Vibrational levels v = 0 to 6 of ⁴⁰Ar¹⁹F⁺

The ¹Σ⁺ state of ⁴⁰Ar¹⁹F⁺, not rotating, is modelled in cm⁻¹ on the whole line by

H = −6.336 d²/dx² + V, V = 19820y² + 1200y³ − 300y⁴ − 1200y⁵ + 400y⁶, y = 1 − e⁻ˣ < 1.

Here x = 2.2(r − 1.631) for a bond length r in Å, and the reduced mass 12.877 u gives the kinetic coefficient K = 6.336. V was fitted to CCSD(T)/def2-TZVPP energies from 1.42 to 1.97 Å (rms error 3 cm⁻¹ about its unrounded minimum) and made to keep a single well outside that range; the rounded numbers define H.

Enclose the eigenvalues E₀ < … < E₆. Could a single Morse curve have these 7 levels? All claims are about this model, not about experiment.

Bounds, including derived ones and any figure marked "at least", are rounded outwards (lower ones down, upper ones up). Unless stated otherwise, widths and differences come from the printed numbers.

A lower bound on E₆ from a trial function needs one on E₇ first. The Morse curve M = 19700(y + 0.006)² − 36 lies under V, since V − M ≈ 35.29 − 236.4y + 120y² + 1200y³ − 300y⁴ − 1200y⁵ + 400y⁶ is never negative for y ≤ 1 (Sturm's theorem). Its levels, 710.8348(v + ½) − 6.336(v + ½)² − 36, are lower bounds by the min–max principle: E₀ ≥ 317.8, E₁ ≥ 1015.9, E₂ ≥ 1701.4, E₃ ≥ 2374.3, E₄ ≥ 3034.4, E₅ ≥ 3681.9, E₆ ≥ 4316.7 and E₇ ≥ 4938.8.

As trial functions take φ_v = exp(−(55.6 − v)x − 55.9e⁻ˣ) L_v^(111.2 − 2v)(111.8e⁻ˣ), with L a Laguerre polynomial. They are the eigenfunctions of a Morse curve close to 19799(y + 0.00358)², and their mean energies ε and variances σ² are rational. Kato's inequalities, ε − σ²/(β − ε) ≤ E_v ≤ ε + σ²/(ε − α) for E_(v−1) ≤ α < ε < β ≤ E_(v+1), pass each level's best bound so far to its neighbour. Going down, the first step is 4353.093 − 300.5/(4938.8 − 4353.093) for E₆. Going up from E₀ ≤ 352.97, the first step is 1049.670 + 242.9/696.7 for E₁.

v | ε | σ² | lower | upper
0 | 352.964 | 114.5 | 352.79 | 352.97
1 | 1049.670 | 242.9 | 1049.31 | 1050.02
2 | 1734.470 | 234.9 | 1734.12 | 1734.82
3 | 2407.285 | 185.5 | 2407.00 | 2407.57
4 | 3068.041 | 157.6 | 3067.79 | 3068.28
5 | 3716.666 | 189.6 | 3716.36 | 3716.96
6 | 4353.093 | 300.5 | 4352.57 | 4353.57

Lehmann's method uses all functions at once: if (H − λ)(H − 4938.8) is negative on a j-dimensional space, at least j levels lie between λ and 4938.8, and as at most 7 lie below that, E_(7−j) > λ. Take exp(−(49.6 + k)x − 55.9e⁻ˣ) for k = 0, …, N − 1, which span φ₀ to φ₆ at N = 7. With Ritz values from above, the widths for some of the levels, in parts per million of the fundamental (696.8 cm⁻¹), are as follows. The first row is the table above, and the others are taken before rounding. Only the first row's time includes optimizing the exponents.

functions | E₀ | E₁ | E₃ | E₄ | E₅ | E₆ | time
one each | 260 | 1000 | 820 | 700 | 860 | 1400 | 700 ms
N = 7 | <0.001 | 0.037 | 19 | 69 | 170 | 570 | 9 ms
N = 11 | <0.001 | <0.001 | <0.001 | 0.0015 | 0.016 | 1.3 | 10 ms
N = 15 | <0.001 | <0.001 | <0.001 | <0.001 | <0.001 | <0.001 | 10 ms

For v = 2, 3 and 4, ε is provably below E_v (by up to 0.037), so the mean alone would have been a false upper bound. The best of these enclosures for ⁴⁰Ar¹⁹F⁺, rounded outwards, are:

v | E_v | E_v − 2E_(v−1) + E_(v−2)
0 | [352.80658, 352.80659] | –
1 | [1049.64639, 1049.64640] | –
2 | [1734.50390, 1734.50391] | [−11.98232, −11.98228]
3 | [2407.32171, 2407.32172] | [−12.03972, −12.03968]
4 | [3068.04241, 3068.04242] | [−12.09713, −12.09709]
5 | [3716.60890, 3716.60891] | [−12.15423, −12.15419]
6 | [4352.96471, 4352.96472] | [−12.21070, −12.21066]

A Morse spectrum has equal second differences, so these levels are not one. Extrapolating it from the lowest three gives 15E₂ − 24E₁ + 10E₀ for v = 6. That lies in [4354.11070, 4354.11119], and is too high by at least 1.1 cm⁻¹.

Gaps and ratios use the printed bounds unless stated. Intermediate decimals and uncertified values are each rounded from full precision.